Casimir inequalities for the spin-(½, 3/2, 3/2) Heisenberg diamond chain

Each cell n ∈ ℤ has spins aₙ, bₙ and cₙ of lengths ½, 3/2 and 3/2 (ħ = 1), and

H = Σₙ [4 (aₙ·bₙ + aₙ·cₙ + bₙ·aₙ₊₁ + cₙ·aₙ₊₁) + 3 bₙ·cₙ].

Bound the ground-state energy per cell, e, in exact rationals by adding angular momenta.

Bounds and percentage ranges are rounded outwards (lower ends down, upper ends up), but a fraction's decimal after ≈ is rounded to the nearest. The gap and percentages come from the printed bounds.

Averaged over n, let x = ⟨aₙ·bₙ + aₙ·cₙ + bₙ·aₙ₊₁ + cₙ·aₙ₊₁⟩/4 and y = ⟨bₙ·cₙ⟩, so that e = 16x + 3y. A block here is two groups of spins, with one coupling inside each and one between them. The pairs in a group of total length A add up to [A(A + 1) − Σs(s + 1)]/2, and groups of lengths A ≥ B have a scalar product in [−B(A + 1), AB]. A block's lowest level, averaged over its images under the lattice's symmetries, is a linear inequality on the means, and a linear program combines these.

Single bonds give x ≥ −5/4 and y ≥ −15/4, so e ≥ −20 − 45/4 = −125/4 = −31.25.

Blocks of three spins:
- (a₁ + b₁ + c₁)² ≥ 3/4 (spin ½ or more) puts its three pairs' sum at or above (3/4 − 3/4 − 2×15/4)/2, so 2x + y ≥ −15/4 (the last optimum had −25/4).
- With b₁ + c₁ of length 0, 1, 2 or 3, 4 a₁·(b₁ + c₁) + b₁·c₁ is at least 0 − 15/4 = −15/4, −4 − 11/4 = −27/4, −6 − 3/4 = −27/4 or −8 + 9/4 = −23/4, so 8x + y ≥ −27/4 (was −55/4).
Then e = (4/3)(2x + y) + (5/3)(8x + y) ≥ −5 − 45/4 = −65/4 = −16.25. An optimal point is x = −1/2, y = −11/4. Such blocks of four, five or six gain nothing in x and y alone.

Bring in the uncoupled p = ⟨bₙ·cₙ₊₁ + cₙ·bₙ₊₁⟩/2 and q = ⟨bₙ·bₙ₊₁ + cₙ·cₙ₊₁⟩/2, which must cancel in the end:
- With b₁ + c₁ + b₂ + c₂ of length 0, 1, 2, 3, 4, 5 or 6, 4 a₂·(b₁ + c₁ + b₂ + c₂) + b₁·c₁ + b₁·b₂ + b₁·c₂ + c₁·b₂ + c₁·c₂ + b₂·c₂ is at least −15/2, −21/2, −21/2, −19/2, −15/2, −9/2 or −1/2, so 8x + y + p + q ≥ −21/4.
- With b₁ + c₁ + b₂ + c₂ of length 0, 1, 2, 3, 4, 5 or 6, 6 a₂·(b₁ + c₁ + b₂ + c₂) + b₁·c₁ + b₁·b₂ + b₁·c₂ + c₁·b₂ + c₁·c₂ + b₂·c₂ is at least −15/2, −25/2, −27/2, −27/2, −25/2, −21/2 or −15/2, so 12x + y + p + q ≥ −27/4.
- Of the 16 choices of length for b₁ + c₁ and b₂ + c₂, −2 (b₁ + c₁)·(b₂ + c₂) + b₁·c₁ + 2 b₂·c₂ is least at (0, 0), (3, 2) and (3, 3), the first giving 0 − 15/4 − 15/2 = −45/4, so 3y − 4p − 4q ≥ −45/4.
Then e = (8/7)(8x + y + p + q) + (4/7)(12x + y + p + q) + (3/7)(3y − 4p − 4q) ≥ −6 − 27/7 − 135/28 = −411/28 ≈ −14.6786. An optimal point is x = −3/8, y = −81/28, p = −45/28, q = 9/4.

All two-group blocks of up to six among seven consecutive spins (ordered a₁, b₁, c₁, a₂, …), with 9 unknowns, give e ≥ −14.6421 from 4 inequalities, a separate certificate that is not printed. The uncoupled p and q were picked with hindsight, by trying subsets of the means in this program's certificate.

From above, take products of blocks in which two groups at full length are coupled to their least total spin. The projection theorem gives the moments, and a bond between blocks has their product. Periods of 1, 2 and 3 cells were searched.
- Single spins, repeated every cell: point a₁, c₁ up and b₁ down. Then x = (−2×3/4 + 2×3/4)/4 = 0 and y = −9/4, so e ≤ −27/4 = −6.75.
- Pairs, repeated every two cells: couple b₁ with a₁ to total spin 1, pointing up, so that ⟨a₁·b₁⟩ = −5/4, ⟨bᶻ₁⟩ = 5/4 and ⟨aᶻ₁⟩ = −1/4; likewise c₁ with a₂, pointing down; couple b₂ with c₂ to a singlet, so that ⟨b₂·c₂⟩ = −15/4. Then x = (−2×5/4 + 4×0 + 2×5/16)/8 = −15/64 and y = (−25/16 − 15/4)/2 = −85/32, so e ≤ −375/32 ≈ −11.7188.
- Up to five spins, repeated every two cells: couple a₁ + b₁ (spin 2) with c₁ + a₂ (spin 2) to a singlet, so that, for example, ⟨a₁·a₂⟩ = −3/8, ⟨b₁·c₁⟩ = −27/8 and ⟨a₁·c₁⟩ = −9/8; couple b₂ with c₂ to a singlet, so that ⟨b₂·c₂⟩ = −15/4. Then x = (2×3/4 + 4×0 − 2×9/8)/8 = −3/32 and y = (−27/8 − 15/4)/2 = −57/16, so e ≤ −195/16 = −12.1875.

Numerically, locally translation-invariant density matrices on 7 spins certify e ≥ −14.203 (1 s for the best cluster tried), and a matrix-product state of bond dimension 32 certifies e ≤ −14.066 (1 s). The gap between the rational bounds −14.6421 (from all two-group blocks) and −195/16 is 2.45, about 17% of |e| ≈ 14.066. By the numerical bounds, the rational lower bound's own error is 17 to 24% of that gap.

The matrix-product state has x = −0.3635, y = −2.7500, p = 0.2142 and q = 0.2142 (uncertified). Its excess over −411/28 is the sum of each inequality's slack times its multiplier:

inequality | slack | multiplier | product
8x + y + p + q ≥ −21/4 | 0.0204 | 8/7 | 0.0233
12x + y + p + q ≥ −27/4 | 0.0664 | 4/7 | 0.0379
3y − 4p − 4q ≥ −45/4 | 1.2864 | 3/7 | 0.5513

These products, from the rounded means, add up to 0.6125.

With coupling J on the y bonds, e = 16x + Jy. Keep to coupled pairs. Other blocks then matter too:
- a₂·(b₁ + c₁ + b₂ + c₂) ≥ −½×(6 + 1), so x ≥ −7/8.
- With b₁ + c₁ of length 0, 1, 2 or 3, 6 a₁·(b₁ + c₁) + b₁·c₁ is at least 0 − 15/4 = −15/4, −6 − 11/4 = −35/4, −9 − 3/4 = −39/4 or −12 + 9/4 = −39/4, so 12x + y ≥ −39/4.

J | optimal x, y | e ≥
0 to 4/3 | −7/8, 3/4 | −14 + (3/4)J
4/3 to 2 | −3/4, −3/4 | −12 − (3/4)J
2 to 8 | −1/2, −11/4 | −8 − (11/4)J
8 to 16 | 0, −15/4 | −(15/4)J